Three-index conditions on a few orbitals: AgF₄⁻, (8e, 8o)

The model geometry is planar D4h, with these bond lengths in Å: each Ag–F 1.91. H is the Coulomb Hamiltonian of 8 electrons in the 8 natural orbitals of a ¹Ag CASSCF/def2-SVP (core potential on Ag) solution, with 24 inner orbitals (7 ag, 1 b₁g, 1 b₂g, 2 b₃g, 5 b₁u, 5 b₂u, 3 b₃u) kept full. This finite model is defined by its integrals in double precision, and its lower bounds say nothing about the continuum.

Orbitals (D2h labels; outer means beyond the valence shells):
1 (b₃g), 2 (b₁g), 3 (b₂g), 4 (ag): Ag 4d
5 (b₃u), 6 (b₁u), 7 (b₂u), 8 (au): outer Ag f

The determinant Φ with occupations |22220000⟩ lies at −543.4315 hartree. E is H's lowest singlet eigenvalue, in millihartree (mEh) from there, and −E will be called the correlation energy. On which orbitals must T1 and T2′ be imposed to mend the DQG lower bound?

Energy bounds are rounded outwards (lower ones down, upper ones up). The gaps and percentages that follow come from the printed numbers.

⟨H⟩ is linear in the one- and two-electron density matrices (the moments), so its minimum under conditions that every state obeys is a lower bound, here certified in interval arithmetic. The minimizing moments are called the optimum. With annihilators a, occupations n = a†a and their total N, ⟨B†B⟩ ≥ 0 for any linear combination B of monomials aa (D), a†a† (Q) or a†a (G). For aaa (T1) or a†aa (T2), the three-electron terms cancel in ⟨B†B + BB†⟩ ≥ 0. T2′ is ⟨B†B + CC†⟩ ≥ 0, where C is of type a†aa and B adds single annihilators to it. The moments are spin-invariant, and obey the sum rules ⟨X(N − 8)⟩ = ⟨XS_z⟩ = 0 for X = 1 or a†a.

Full CI (252 ¹Ag functions) gives a state Ψ with the leading weights |22220000⟩ 0.989, |22111100⟩ 0.0016, |21211010⟩ 0.0016, |21120110⟩ 0.00077, |12120101⟩ 0.00071, |11220011⟩ 0.00071 and occupations 1.997, 1.994, 1.994, 1.993, 0.006, 0.005, 0.005, 0.005. Ψ proves E ≤ −70.9300 and is numerically exact, so a lower bound's gap to that is its own slack. DQG gives E ≥ −78.02 in 0.2 s, a gap of 7.09 mEh, or 10% of the correlation energy.

Restricted to k orbitals, T1 and T2′ are matrices with one row for each operator, or k(2k² − k + 1) spin-adapted rows. The DQG optimum, with (uncertified) occupations 1.995, 1.994, 1.994, 1.993, 0.006, 0.006, 0.006, 0.005, violates them by over 10⁻⁵ on 1 of the 28 pairs, 22 of the 56 triples and 63 of the 70 quadruples of orbitals. An eigenvalue is the least value of a condition's mean square over B with coefficients of norm 1. Each line below adds the conditions on one of the most violated sets to DQG, or on all sets of a size at once, as separate matrices.
orbitals | rows | lowest eigenvalue | E ≥ | DQG gap closed
{4,5} | 14 | −0.00006 | −78.02 | 0%
{2,6,7} | 48 | −0.00035 | −77.99 | 0.4%
{3,6,7} | 48 | −0.00035 | −77.99 | 0.4%
{4,5,6} | 48 | −0.00031 | −77.99 | 0.4%
{2,4,6,8} | 116 | −0.0014 | −77.73 | 4.1%
{3,4,7,8} | 116 | −0.0014 | −77.73 | 4.1%
{2,3,6,7} | 116 | −0.00092 | −77.82 | 2.8%
{2,4,5,7} | 116 | −0.00061 | −77.87 | 2.1%
all pairs | 392 | – | −78.02 | 0%
all triples | 2688 | – | −77.84 | 2.5%
all quadruples | 8120 | – | −76.92 | 16%

Now grow the best of those quadruples, 3, 4 [Ag 4d] and 7, 8 [outer Ag f], by adding each time the orbital that exposes the lowest eigenvalue. The DQG optimum violates T2′ on the set. Take B₁ = a†₈↓a₇↓a₃↑, B₂ = a†₄↓a₃↓a₃↑, B₃ = a†₇↓a₈↑a₃↓ and B₄ = a†₇↑a₈↑a₃↑, with {B₁†, B₃} = 0 (braces are anticommutators).
rounded mean of | Ψ | DQG
{B₁†, B₁} = n₃↑n₇↓(1−n₈↓) + (1−n₃↑)(1−n₇↓)n₈↓ = n₈↓ + n₃↑n₇↓ − n₃↑n₈↓ − n₇↓n₈↓ | 0.002427 | 0.002419
{B₂†, B₂} = n₃↑n₃↓(1−n₄↓) + (1−n₃↑)(1−n₃↓)n₄↓ | 0.003310 | 0.002317
{B₃†, B₃} = n₃↓(1−n₇↓)n₈↑ + (1−n₃↓)n₇↓(1−n₈↑) | 0.001976 | 0.001088
{B₄†, B₄} = n₃↑(1−n₇↑)n₈↑ + (1−n₃↑)n₇↑(1−n₈↑) | 0.001554 | 0.000550
{B₁†, B₂} = [n₃↑ + (1−n₃↑)]a†₄↓a†₇↓a₈↓a₃↓ = a†₄↓a†₇↓a₈↓a₃↓ | −0.000199 | −0.000334
{B₁†, B₄} = [n₃↑ + (1−n₃↑)]a†₇↑a†₇↓a₈↓a₈↑ = a†₇↑a†₇↓a₈↓a₈↑ | 0.000504 | 0.000847
{B₂†, B₃} = −[n₃↓ + (1−n₃↓)]a†₃↑a†₇↓a₈↑a₄↓ = −a†₃↑a†₇↓a₈↑a₄↓ | 0.000624 | 0.000926
{B₂†, B₄} = [n₃↑ + (1−n₃↑)]a†₃↓a†₇↑a₈↑a₄↓ = a†₃↓a†₇↑a₈↑a₄↓ | 0.000142 | 0.000355
{B₃†, B₄} = −[n₈↑ + (1−n₈↑)]a†₃↓a†₇↑a₇↓a₃↑ = −a†₃↓a†₇↑a₇↓a₃↑ | −0.000094 | −0.000293
For B = B₁ + B₂ − B₃ − 2B₄, the last column gives ⟨B†B + BB†⟩ = 0.002419 + 0.002317 + 0.001088 + 4×0.000550 − 2×0.000334 − 4×0.000847 − 2×0.000926 − 4×0.000355 − 4×0.000293 = −0.000476, against 0.009323 in Ψ. With 116 rows on {3,4,7,8} (0.3 s), E ≥ −77.73: 4.1% of the DQG gap is closed.

Adding orbital 1, 2, 5 or 6 would expose an eigenvalue of −0.00047, −0.00070, −0.00068 or −0.00075, so 6 [outer Ag f] is next. The previous optimum violates T1 on the enlarged set. Take B₁ = a₈↑a₇↓a₆↑ and B₂ = a₆↑a₄↓a₃↑.
rounded mean of | Ψ | optimum
{B₁†, B₁} = n₆↑n₇↓n₈↑ + (1−n₆↑)(1−n₇↓)(1−n₈↑) = 1 − n₆↑ − n₇↓ − n₈↑ + n₆↑n₇↓ + n₆↑n₈↑ + n₇↓n₈↑ | 0.99306 | 0.99376
{B₂†, B₂} = n₃↑n₄↓n₆↑ + (1−n₃↑)(1−n₄↓)(1−n₆↑) | 0.00066 | 0.00007
{B₁†, B₂} = [n₆↑ + (1−n₆↑)]a†₇↓a†₈↑a₄↓a₃↑ = a†₇↓a†₈↑a₄↓a₃↑ | 0.01274 | 0.01643
In the last column the cross term's size exceeds the Cauchy–Schwarz limit √(0.99376×0.00007) = 0.00834. For B = B₁ − 40B₂, ⟨B†B + BB†⟩ = 0.99376 + 1600×0.00007 − 80×0.01643 = −0.20864, against 1.02986 in Ψ.
The previous optimum violates T2′ on the enlarged set. For B = a†₇↑a₆↑a₃↑, {B†, B} = n₃↑n₆↑(1−n₇↑) + (1−n₃↑)(1−n₆↑)n₇↑ = n₇↑ + n₃↑n₆↑ − n₃↑n₇↑ − n₆↑n₇↑ has the mean 0.00092 in Ψ, but −0.00011 in that optimum. With 230 rows on {3,4,6,7,8} (0.4 s), E ≥ −77.56: 6.5% of the DQG gap is closed.

Adding orbital 1, 2 or 5 would expose an eigenvalue of −0.00054, −0.0013 or −0.00072, so 2 [Ag 4d] is next. The previous optimum violates T1 on the enlarged set. For B = a₈↑a₇↑a₂↑, {B†, B} = n₂↑n₇↑n₈↑ + (1−n₂↑)(1−n₇↑)(1−n₈↑) = 1 − n₂↑ − n₇↑ − n₈↑ + n₂↑n₇↑ + n₂↑n₈↑ + n₇↑n₈↑ has the mean 0.0004 in Ψ, but −0.0003 in that optimum.
The previous optimum violates T2′ on the enlarged set. Take B₁ = a†₆↑a₈↑a₇↑, B₂ = a†₃↑a₈↑a₂↑ and B₃ = a†₄↑a₇↑a₂↑.
rounded mean of | Ψ | optimum
{B₁†, B₁} = (1−n₆↑)n₇↑n₈↑ + n₆↑(1−n₇↑)(1−n₈↑) = n₆↑ − n₆↑n₇↑ − n₆↑n₈↑ + n₇↑n₈↑ | 0.00256 | 0.00234
{B₂†, B₂} = n₂↑(1−n₃↑)n₈↑ + (1−n₂↑)n₃↑(1−n₈↑) | 0.00267 | 0.00217
{B₃†, B₃} = n₂↑(1−n₄↑)n₇↑ + (1−n₂↑)n₄↑(1−n₇↑) | 0.00136 | 0.00068
{B₁†, B₂} = [n₈↑ + (1−n₈↑)]a†₃↑a†₇↑a₆↑a₂↑ = a†₃↑a†₇↑a₆↑a₂↑ | −0.00177 | −0.00194
{B₁†, B₃} = −[n₇↑ + (1−n₇↑)]a†₄↑a†₈↑a₆↑a₂↑ = −a†₄↑a†₈↑a₆↑a₂↑ | 0.00048 | 0.00051
{B₂†, B₃} = −[n₂↑ + (1−n₂↑)]a†₄↑a†₈↑a₇↑a₃↑ = −a†₄↑a†₈↑a₇↑a₃↑ | 0.00048 | 0.00070
For B = B₁ + B₂ − B₃, the last column gives ⟨B†B + BB†⟩ = 0.00234 + 0.00217 + 0.00068 − 2×0.00194 − 2×0.00051 − 2×0.00070 = −0.00111, against 0.00113 in Ψ. With 402 rows on {2,3,4,6,7,8} (0.6 s), E ≥ −76.11: 27% of the DQG gap is closed.

Adding orbital 1 or 5 would expose an eigenvalue of −0.0011 or −0.0010, so 1 [Ag 4d] is next. The previous optimum violates T1 on the enlarged set. Take B₁ = a₂↓a₂↑a₁↑, B₂ = a₃↓a₃↑a₁↑ and B₃ = a₈↓a₈↑a₁↑.
rounded mean of | Ψ | optimum
{B₁†, B₁} = n₁↑n₂↑n₂↓ + (1−n₁↑)(1−n₂↑)(1−n₂↓) = 1 − n₁↑ − n₂↑ − n₂↓ + n₁↑n₂↑ + n₁↑n₂↓ + n₂↑n₂↓ | 0.99411 | 0.99389
{B₂†, B₂} = n₁↑n₃↑n₃↓ + (1−n₁↑)(1−n₃↑)(1−n₃↓) | 0.99411 | 0.99389
{B₃†, B₃} = n₁↑n₈↑n₈↓ + (1−n₁↑)(1−n₈↑)(1−n₈↓) | 0.00077 | 0.00024
{B₁†, B₂} = [n₁↑ + (1−n₁↑)]a†₂↑a†₂↓a₃↓a₃↑ = a†₂↑a†₂↓a₃↓a₃↑ | 0.00042 | 0.00050
{B₁†, B₃} = [n₁↑ + (1−n₁↑)]a†₂↑a†₂↓a₈↓a₈↑ = a†₂↑a†₂↓a₈↓a₈↑ | −0.01604 | −0.01699
{B₂†, B₃} = [n₁↑ + (1−n₁↑)]a†₃↑a†₃↓a₈↓a₈↑ = a†₃↑a†₃↓a₈↓a₈↑ | −0.01604 | −0.01699
For B = B₁ + B₂ + 40B₃, the last column gives ⟨B†B + BB†⟩ = 0.99389 + 0.99389 + 1600×0.00024 + 2×0.00050 − 80×0.01699 − 80×0.01699 = −0.34562, against 0.65466 in Ψ.
The previous optimum violates T2′ on the enlarged set. For B = a†₄↑a₈↑a₁↑, {B†, B} = n₁↑(1−n₄↑)n₈↑ + (1−n₁↑)n₄↑(1−n₈↑) = n₄↑ − n₁↑n₄↑ + n₁↑n₈↑ − n₄↑n₈↑ has the mean 0.0005 in Ψ, but −0.0002 in that optimum. With 644 rows on {1,2,3,4,6,7,8} (1.0 s), E ≥ −73.88: 58% of the DQG gap is closed.

Orbital 5 [outer Ag f] comes last. With 968 rows on {1,2,3,4,5,6,7,8} (1.9 s), E ≥ −70.9524: 99.7% of the DQG gap is closed, and 0.0224 mEh (0.032% of the correlation energy) is left.

Leaving one orbital out loses part of the full gain, from DQG to T1 and T2′ on all orbitals:
orbital | occupation in Ψ | E ≥ | share of the full gain lost
1 [Ag 4d] | 1.997 | −73.15 | 31%
2 [Ag 4d] | 1.994 | −74.93 | 56%
3 [Ag 4d] | 1.994 | −74.93 | 56%
4 [Ag 4d] | 1.993 | −75.29 | 61%
5 [outer Ag f] | 0.006 | −73.88 | 41%
6 [outer Ag f] | 0.005 | −74.66 | 52%
7 [outer Ag f] | 0.005 | −74.66 | 52%
8 [outer Ag f] | 0.005 | −75.70 | 67%

So 7 of the 8 orbitals, with 67% of the rows, bring 59% of what all 8 gain.